Casimir bounds for Mn₁₅ as a ring of 15 with second-neighbour bonds

Sites 1, 4, 7, 10, 13 are Mn²⁺ (s = 5/2); sites 2, 3, 5, 6, 8, 9, 11, 12, 14, 15 are Mn³⁺ (s = 2). H = Σ J Sᵢ·Sⱼ over 30 bonds (model values, cm⁻¹):
J = −8 on 2–3, 5–6, 8–9, 11–12, 14–15
J = 4 on 1–3, 1–14, 2–4, 2–15, 3–5, 4–6, 5–7, 6–8, 7–9, 8–10, 9–11, 10–12, 11–13, 12–14, 13–15
J = 2 on 1–2, 1–15, 3–4, 4–5, 6–7, 7–8, 9–10, 10–11, 12–13, 13–14
Bound E₀, the lowest of its 7.6×10¹⁰ energies, by splitting H into solvable pieces.

Bounds, including those in the coupled state's steps, are rounded outwards (lower ones down, upper ones up). Gaps, the slack and its shares come from the printed numbers.

If H is a sum of pieces, E₀ is at least the sum of their lowest eigenvalues. S(A) sums the spins on the sites A, so S(A)² = Σ s(s+1) + 2Σ Sᵢ·Sⱼ. Two such spins of sizes a and b, coupled to c (written a ⊗ b → c), have S(A)·S(B) = [c(c+1) − a(a+1) − b(b+1)]/2. Images are under the 10 symmetries generated by (1 4)(2 3)(5 15)(6 14)(7 13)(8 12)(9 11) and (1 4 7 10 13)(2 5 8 11 14)(3 6 9 12 15).

Minimizing each bond, E₀ ≥ −10×2×2×(5/2 + 1) − 10×4×2×(5/2 + 1) − 5×8×2×2 − 5×4×2×(2 + 1) = −700. That would need S₁·S(2,3,14,15) = −4×7 = −28, below its minimum −22.5.

A star is a site with some of its neighbours. A linear program shares the couplings among stars:
  2 S₂·S(1,4,15) ≥ −2×2×(7 + 1) = −32 [10 images]
  2 S₁·S(3,14) ≥ −2×(5/2)×(4 + 1) = −25; likewise S₄·S(2,6), S₇·S(5,9), S₁₀·S(8,12) and S₁₃·S(11,15)
  −8 S₂·S₃ ≥ −8×2×2 = −32; likewise S₅·S₆, S₈·S₉, S₁₁·S₁₂ and S₁₄·S₁₅
Pairs in several pieces get their full J: 2×2 = 4 on 1–3, 2–15 (and pairs equivalent by symmetry). So E₀ ≥ −10×32 − 5×25 − 5×32 = −605. No weights do better: ⟨Sᵢ·Sⱼ⟩ = −5 on 1–2; −6.25 on 1–3; 4 on 2–3; −4.75 on 2–15 (and images) obeys all such inequalities at this energy. But it makes S(1,2,15)² = 20.75 + 2×(−2×5 − 4.75) = −8.75, below its minimum 0.75.

Adding triangles:
  3 S₁·S(3,14) ≥ −3×(5/2)×(4 + 1) = −37.5; likewise S₄·S(2,6), S₇·S(5,9), S₁₀·S(8,12) and S₁₃·S(11,15)
  S(1,2,15)² ≥ (1/2)×(3/2) = 0.75; likewise S(3,4,5)², S(6,7,8)², S(9,10,11)² and S(12,13,14)²
  S₂·S(4,15) ≥ −2×(9/2 + 1) = −11 [10 images]
  −8 S₂·S₃ ≥ −8×2×2 = −32; likewise S₅·S₆, S₈·S₉, S₁₁·S₁₂ and S₁₄·S₁₅
Pairs in several pieces get their full J: 3 + 1 = 4 on 1–3; 2 + 2×1 = 4 on 2–15 (and pairs equivalent by symmetry). Subtract the squares' s(s+1) terms, 5×8.75 + 10×6 = 103.75. So E₀ ≥ −5×37.5 + 5×0.75 − 10×11 − 5×32 − 103.75 = −557.5. Bicliques such as S(1,2)·S(3,15) gain nothing.

S(A)², S(B)² and S(A)·S(B) commute, so mixed pieces are solvable too, bonded or not:
  −(1/2) S₂·S(3,5,6,7,8) + (3/20) S(3,5,6,7,8)² is least at 2 ⊗ 5/2 → 9/2: −(1/2)×5 + (3/20)×(35/4) = −19/16 [10 images]
  −(1/10) S₂·S(3,5,6,7,9) + (1/40) S(3,5,6,7,9)² is least at 2 ⊗ 7/2 → 11/2: −(1/10)×7 + (1/40)×(63/4) = −49/160 [10 images]
  −(3/10) S(2,15)·S(3,5,12,14) + (9/40) S(2,15)² + (3/40) S(3,5,12,14)² is least at 0 ⊗ 0 → 0: −(3/10)×0 + (9/40)×0 + (3/40)×0 = 0 [5 images]
  2 S₁·S(2,3,14,15) + (2/5) S(2,3,14,15)² is least at 5/2 ⊗ 6 → 7/2: 2×(−35/2) + (2/5)×42 = −91/5 [5 images]
  −(13/20) S(2,5)·S(1,3,6) + (9/40) S(2,5)² + (3/10) S(1,3,6)² is least at 4 ⊗ 7/2 → 15/2: −(13/20)×14 + (9/40)×20 + (3/10)×(63/4) = 1/8 [10 images]
  (3/10) S(2,9)·S(11,13,15) + (1/40) S(2,9)² + (1/2) S(11,13,15)² is least at 3 ⊗ 1/2 → 5/2: (3/10)×(−2) + (1/40)×12 + (1/2)×(3/4) = 3/40 [5 images]
  −(27/20) S(2,6)·S(3,5) + (9/40) S(2,6)² + (37/40) S(3,5)² is least at 4 ⊗ 2 → 6: −(27/20)×8 + (9/40)×20 + (37/40)×6 = −3/4 [5 images]
  −(16/5) S₂·S₃ ≥ −(16/5)×2×2 = −64/5; likewise S₅·S₆, S₈·S₉, S₁₁·S₁₂ and S₁₄·S₁₅
Pairs in several pieces get their full J: 2 + 2×3/10 + 1/20 − 13/20 = 2 on 1–2; 2 + 1 + 3/5 + 3/10 + 2×1/20 = 4 on 1–3; 2×3/10 + 1/20 − 13/20 = 0 on 1–5; 3/5 − 1/10 − 1/2 = 0 on 1–6; 2×4/5 + 2×3/10 + 2×1/20 − 2×1/10 − 2×3/10 − 2×1/2 − 4×13/20 − 2×27/20 − 16/5 = −8 on 2–3; 4/5 + 3/5 + 9/20 + 2×3/10 + 2×1/20 − 1/10 − 2×3/10 − 1/2 − 27/20 = 0 on 2–5; 1 + 4/5 + 9/20 + 3/20 + 2×1/20 − 2×1/10 − 2×1/2 − 2×13/20 = 0 on 2–6; 3/10 + 3/20 + 1/20 − 1/2 = 0 on 2–8; 3/20 + 1/20 − 2×1/10 = 0 on 2–9; 2×3/10 − 2×3/10 = 0 on 2–12; 37/20 + 4/5 + 9/20 + 6×3/10 + 2×3/20 + 2×1/20 − 2×13/20 = 4 on 2–15 (and pairs equivalent by symmetry). Subtract the squares' s(s+1) terms, 46×6 + (29/4)×(35/4) = 5431/16. So E₀ ≥ −10×19/16 − 10×49/160 − 5×91/5 + 10×1/8 + 5×3/40 − 5×3/4 − 5×64/5 − 5431/16 = −1023/2.

Any state's mean energy bounds E₀ from above. A collinear state with 2, 3, 5, 6, 8, 9, 11, 12, 14, 15 down frustrates 2–15, 3–5, 6–8, 9–11, 12–14 and gives −5×32 − 10×20 − 10×10 + 5×16 = −380. In a coupled state Sᵢ acts as gᵢS(A) (projection theorem), with g = 1 at first. Joining A to B adds the energy K times the product S(A)·S(B), where K = Σ J gᵢgⱼ over the bonds between them:
  Align S(2,3,14,15) to 8: g = 1/4, inner bonds −2×8×4 + 4×4 = −48.
  Align S(4,13) to 5: g = 1/2.
  Align S(5,6,8,9) to 8: g = 1/4, inner bonds −2×8×4 + 4×4 = −48.
  Align S(11,12) to 4: g = 1/2, inner bonds −8×4 = −32.
  S(5,6,8,9) with S₇, 8 ⊗ 5/2 → 11/2: product (35.75 − 72 − 8.75)/2 = −22.5, K = 2×4×(1/4) + 2×2×(1/4) = 3, energy −67.5; g scales by (72 − 22.5)/35.75 = 18/13 and −5/13.
  S(5…9) with S(11,12), 11/2 ⊗ 4 → 19/2: product (99.75 − 35.75 − 20)/2 = 22, K = 4×(9/26)×(1/2) = 9/13, energy 198/13; g scales by (35.75 + 22)/99.75 = 11/19 and 8/19.
  S₁ with S(2,3,14,15), 5/2 ⊗ 8 → 11/2: product (35.75 − 8.75 − 72)/2 = −22.5, K = 2×2×(1/4) + 2×4×(1/4) = 3, energy −67.5; g scales by (8.75 − 22.5)/35.75 = −5/13 and 18/13.
  S(5…9,11,12) with S₁₀, 19/2 ⊗ 5/2 → 7: product (56 − 99.75 − 8.75)/2 = −26.25, K = 4×(99/494) + 2×(99/494) + 2×(4/19) + 4×(4/19) = 609/247, energy < −64.721; g scales by (99.75 − 26.25)/56 = 21/16 and −5/16.
  S(1,2,3,14,15) with S(5…12), 11/2 ⊗ 7 → 25/2: product (168.75 − 35.75 − 56)/2 = 38.5, K = 4×(2079/7904)×(9/26) + 4×(21/76)×(9/26) < 0.74679, energy < 28.752; g scales by (35.75 + 38.5)/168.75 = 11/25 and 14/25.
  S(1,2,3,5…12,14,15) with S(4,13), 25/2 ⊗ 5 → 15/2: product (63.75 − 168.75 − 30)/2 = −67.5, K = 2×4×(99/650)×(1/2) + 2×2×(99/650)×(1/2) + 2×(14553/98800)×(1/2) + 4×(14553/98800)×(1/2) + 4×(147/950)×(1/2) + 2×(147/950)×(1/2) > 1.81994, energy < −122.845.
So E₀ ≤ −2×48 − 32 − 2×67.5 + 198/13 − 64.721 + 28.752 − 122.845 < −406.58, with S = 15/2.

method | certified E₀ | relative gap to −447.47
30 bonds | ≥ −700.00 | 56%
+ 165 stars | ≥ −605.00 | 35%
+ 15 triangles | ≥ −557.50 | 25%
+ 15 bicliques | ≥ −557.50 | 25%
55 pieces as above | ≥ −511.50 | 14%
best mixed pieces found on pairs, ≤ 6 connected sites, stars or bicliques (0.1 s) | ≥ −508.00 | 14%
SDP, ⟨O†O⟩ ≥ 0 for O linear in the spins (14 moments, <0.1 s) | ≥ −594.65 | 33%
SDP, O quadratic (609 moments, 1 s) | ≥ −455.08 | 1.7%
collinear | ≤ −380.00 | 15%
coupled | ≤ −406.58 | 9.1%
matrix-product state (80 multiplets kept, S = 1/2, 6 s) | ≤ −447.47 | 0

Uncertified ⟨Sᵢ·Sⱼ⟩, averaged over images, in the matrix-product state (coupled state in brackets): −3.45 (−5.38) on 1–2, −5.46 (−5.38) on 1–3, 3.43 (4.00) on 2–3, −1.15 (3.80) on 2–15. The last split's slack, −447.47 + 511.5 = 64.03, divides among its pieces by how far their means in that state (from unrounded correlations) exceed their minima:
piece | mean | minimum | share with images
−0.65 S(2,5)·S(1,3,6) + 0.225 S(2,5)² + 0.3 S(1,3,6)² | 1.98 | 0.125 | 29%
−3.2 S₂·S₃ | −10.97 | −12.8 | 14%
−0.3 S(2,15)·S(3,5,12,14) + 0.225 S(2,15)² + 0.075 S(3,5,12,14)² | 1.76 | 0 | 14%
−1.35 S(2,6)·S(3,5) + 0.225 S(2,6)² + 0.925 S(3,5)² | 0.83 | −0.75 | 12%
−0.5 S₂·S(3,5,6,7,8) + 0.15 S(3,5,6,7,8)² | −0.45 | −1.1875 | 12%
0.3 S(2,9)·S(11,13,15) + 0.025 S(2,9)² + 0.5 S(11,13,15)² | 1.54 | 0.075 | 11%
2 S₁·S(2,3,14,15) + 0.4 S(2,3,14,15)² | −17.51 | −18.2 | 5%
−0.1 S₂·S(3,5,6,7,9) + 0.025 S(3,5,6,7,9)² | −0.17 | −49/160 | 2%
Rounding makes the shares total 99%.